Euler–Rayleigh sums for a confined well in two dimensions

(a) A particle in two dimensions is kept in r < 1, with ψ = 0 at r = 1. It has H = p² − λv, with ħ = 1 and v = 1 − r³. Enclose the coupling λ₁ above which it has a negative level. Also bound the next such coupling λ₂ with the same symmetry.
(b) As in (a), with v = 1 − r⁴.

Bounds are rounded outwards (lower ones down, upper ones up). Gaps and percentages come from the rounded numbers as printed.

(a) The lowest state f is radial. Here ∇²f = f″ + f′/r, with weight r. The wall sets f(1) = 0. The regular solution of −∇²f = λvf is Σ(−λ)ᵏfₖ, with f₀ = 1, and each rⁿ in vfₖ puts rⁿ⁺²/((n + 2)²) into fₖ₊₁. With cₖ = fₖ(1), Σ(−λ)ᵏcₖ is entire of order ½ and equals Π(1 − λ/λⱼ). Newton's identities give sₖ = Σλⱼ⁻ᵏ, and sₖ^(−1/k) < λ₁ < sₖ₋₁/sₖ.

Order 1:
  f₁ = r²/4 − r⁵/25
  c₁ = 1/4 − 1/25 = 21/100
  s₁ = c₁ = 21/100
so λ₁ ≥ 4.76.

Order 2:
  f₂ = r⁴/64 − 29r⁷/4900 + r¹⁰/2500
  c₂ = 1/64 − 29/4900 + 1/2500 = 19809/1960000
  s₂ = c₁s₁ − 2c₂ = 441/10000 − 19809/980000 = 23409/980000
so λ₁ ≥ 6.47 and λ₁ ≤ 8.8.

Order 3:
  f₃ = r⁶/2304 − 563r⁹/2116800 + 43r¹²/980000 − r¹⁵/562500
  c₃ = 1/2304 − 563/2116800 + 43/980000 − 1/562500 = 158881/756000000
  s₃ = c₁s₂ − c₂s₁ + 3c₃ = 70227/14000000 − 59427/28000000 + 158881/252000000 = 222031/63000000
so λ₁ ≥ 6.571 and λ₁ ≤ 6.778.

So 6.571 ≤ λ₁ ≤ 6.778, a gap of 3.1% of λ₁ itself. Numerically (uncertified) λ₁ ≈ 6.5824. On the same scale the lower bounds 4.760, 6.470 and 6.571 miss it by 28%, 1.7% and 0.17%, and the upper bounds 8.800 and 6.778 by 34% and 3.0%.

Removing the first term from s₂, which works best, gives λ₂ ≥ (23409/980000 − 1/6.778²)^(−1/2) ≥ 21.7, against about 39.1 (uncertified).

(b) Order 1:
  f₁ = r²/4 − r⁶/36
  c₁ = 1/4 − 1/36 = 2/9
  s₁ = c₁ = 2/9
so λ₁ ≥ 4.5.

Order 2:
  f₂ = r⁴/64 − 5r⁸/1152 + r¹²/5184
  c₂ = 1/64 − 5/1152 + 1/5184 = 119/10368
  s₂ = c₁s₁ − 2c₂ = 4/81 − 119/5184 = 137/5184
so λ₁ ≥ 6.15 and λ₁ ≤ 8.41.

Order 3:
  f₃ = r⁶/2304 − 23r¹⁰/115200 + 47r¹⁴/2032128 − r¹⁸/1679616
  c₃ = 1/2304 − 23/115200 + 47/2032128 − 1/1679616 = 132149/514382400
  s₃ = c₁s₂ − c₂s₁ + 3c₃ = 137/23328 − 119/46656 + 132149/171460800 = 350887/85730400
so λ₁ ≥ 6.251 and λ₁ ≤ 6.457.

So 6.251 ≤ λ₁ ≤ 6.457, a gap of 3.3% of λ₁ itself. Numerically (uncertified) λ₁ ≈ 6.2630. On the same scale the lower bounds 4.500, 6.150 and 6.251 miss it by 28%, 1.8% and 0.19%, and the upper bounds 8.410 and 6.457 by 34% and 3.1%.

Removing the first term from s₂, which works best, gives λ₂ ≥ (137/5184 − 1/6.457²)^(−1/2) ≥ 20.2, against about 36.4 (uncertified).